Temple's bound with a proved gap for a 12-site piece of the triangular lattice in the Hubbard model

The sites, with one orbital each, lie on a triangular grid:

 1   2   3   4
   5   6       7
         8   9  10  11
          12

The 17 nearest-neighbour bonds are 1–2–3–4, 5–6, 8–9–10–11, 1–5, 2–5, 2–6, 3–6, 4–7, 6–8, 7–9, 7–10, 8–12 and 9–12. The Hamiltonian is H = −t Σ hᵢⱼ + U Σ nᵢ↑nᵢ↓, where hᵢⱼ = Σσ (c†ᵢσ cⱼσ + h.c.) hops along a bond. Here t = 1 and U = 3, so energies are in units of t.

With six electrons and total spin 0, this finite lattice model has 15,730 multiplets, with energies E₀ ≤ E₁ ≤ …. We bound E₀ from both sides, using only products of the Hamiltonian with vectors.

Bounds are rounded outwards: lower ones (including Temple's ρ) down, and upper ones (the mean energies) up. Differences and percentages come from the printed numbers.

Temple's inequality says that a state with mean energy m and variance σ² gives E₀ ≥ m − σ²/(ρ − m), provided that m < ρ ≤ E₁. It follows from ⟨(H − E₀)(H − ρ)⟩ ≥ 0. A Ritz value for E₁ is an upper bound, so it can't serve as ρ. But the repulsion is positive, so no level Eⱼ falls as U grows, and at U = 0 all are known. The one-electron levels are −3.1521, −2.6078, −1.4792, −1.0799, −0.4379, 0.2475, 0.5688, 1, 1.4086, 1.6080, 1.7833 and 2.1408. Listing their occupations from the lowest up, the free singlets begin:

level | occupations | energy
E₀ | 222 | −14.4782
E₁ | 2211 | −14.0789
E₂ | 2202 | −13.6796
E₃ | 22101 | −13.4369
E₄ | 22011 | −13.0376
E₅ | 2121 | −12.9503
E₆ | 221001 | −12.7515
E₇ | 2112 | −12.5510
E₈ | 2210001 | −12.4302
E₉ | 1221 | −12.4060
E₁₀ | 22002 | −12.3956
E₁₁ | 220101 | −12.3522
E₁₂ | 21201 | −12.3083
E₁₃ | 2201001 | −12.0309
E₁₄ | 1212 | −12.0067
E₁₅ | 22100001 | −11.9990
E₁₆–E₁₇ | 21111 | −11.9090

The free E₁ gives ρ = −14.079, but at U = 3 the best trial state has m = −12.67688978, which is above it. So start from E₁₆ ≥ −11.910 and raise U in steps, with the start and the steps planned from the numerical low spectrum up to the final U. Eⱼ ≥ x means that at most j levels lie below x, so finding i of them in a window under x leaves at most j − i below the window, there and at all larger U. Residuals verify each value to 10⁻⁴ (0.8 s in all, without the planning).

U | known | eigenvalues found below that | conclusion
0.05 | E₁₆ ≥ −11.910 | −11.9539, −11.9675, −11.9856 | E₁₃ ≥ −11.986
0.4 | E₁₃ ≥ −11.986 | −12.0081, −12.0211, −12.0790, −12.0819, −12.1118, −12.2324 | E₇ ≥ −12.233
0.65 | E₇ ≥ −12.233 | −12.2376 | E₆ ≥ −12.238
1 | E₆ ≥ −12.238 | −12.2578, −12.2841 | E₄ ≥ −12.285
1.8 | E₄ ≥ −12.285 | −12.3048 | E₃ ≥ −12.305
2.1 | E₃ ≥ −12.305 | −12.3367 | E₂ ≥ −12.337
2.9 | E₂ ≥ −12.337 | −12.3531 | E₁ ≥ −12.354

So ρ = −12.354 is valid at U = 3, whereas such a chain from E₈ or E₁₃ is estimated to end near −12.82 or −12.57. The trial states are Lanczos vectors grown from the free ground singlet, which has Σ⟨nᵢ↑nᵢ↓⟩ = 0.0127 + 0.0880 + 0.0381 + 0.0494 + 0.0417 + 0.0664 + 0.1158 + 0.1406 + 0.1215 + 0.0786 + 0.0047 + 0.0893 = 0.8468, and so m ≈ −14.4782 + 3×0.8468. The tridiagonal matrix begins with −11.94, −4.16, −0.58, −0.41, 3.30 on its diagonal and 2.22, 3.44, 6.31, 6.75 beside it. Lehmann's bound is Temple's for the vector of the same Krylov space that makes it highest. Widths are shares of the 0.739 that m gains in all.

Lanczos steps | m ≥ E₀ | σ² | ρ − m | Temple | width | Lehmann | width
0 | −11.938 | 4.94 | −0.416 | no bound | – | no bound | –
1 | −12.528 | 0.778 | 0.174 | −17.0 | 605% | −16.7 | 565%
2 | −12.600 | 0.263 | 0.246 | −13.67 | 145% | −13.39 | 107%
3 | −12.630 | 0.161 | 0.276 | −13.22 | 80% | −12.95 | 43%
4 | −12.646 | 0.0965 | 0.292 | −12.98 | 45% | −12.81 | 22%
6 | −12.664 | 0.0381 | 0.310 | −12.79 | 17% | −12.712 | 6.5%
8 | −12.6726 | 0.0158 | 0.3186 | −12.723 | 6.8% | −12.690 | 2.4%
10 | −12.6756 | 0.00566 | 0.3216 | −12.694 | 2.5% | −12.6816 | 0.81%
12 | −12.6765 | 0.00125 | 0.3225 | −12.6804 | 0.53% | −12.6783 | 0.24%
15 | −12.676739 | 0.000258 | 0.322739 | −12.67754 | 0.11% | −12.67702 | 0.038%
20 | −12.676874 | 0.000069 | 0.322874 | −12.67709 | 0.029% | −12.676905 | 0.0042%
25 | −12.67688978 | 0.00000363 | 0.32288978 | −12.676902 | 0.0017% | −12.676893 | 0.00044%

Taking E₀ ≈ −12.67688978, after six steps the upper bound is off by 0.013 and Temple's by 0.11. The inequality allows the admixed states to sit at ρ, 0.323 above E₀, while their typical excitation energy σ²/(m − E₀) is 0.0381/0.013 ≈ 2.9. The numerical E₁ ≈ −12.312 in place of ρ would narrow Temple's last bracket by a factor of 1.13. Temple's last bound is −12.676902, and Lehmann's best gives −12.676893 ≤ E₀ ≤ −12.67688978. This singlet is nondegenerate, with the next at least 0.32288978 higher.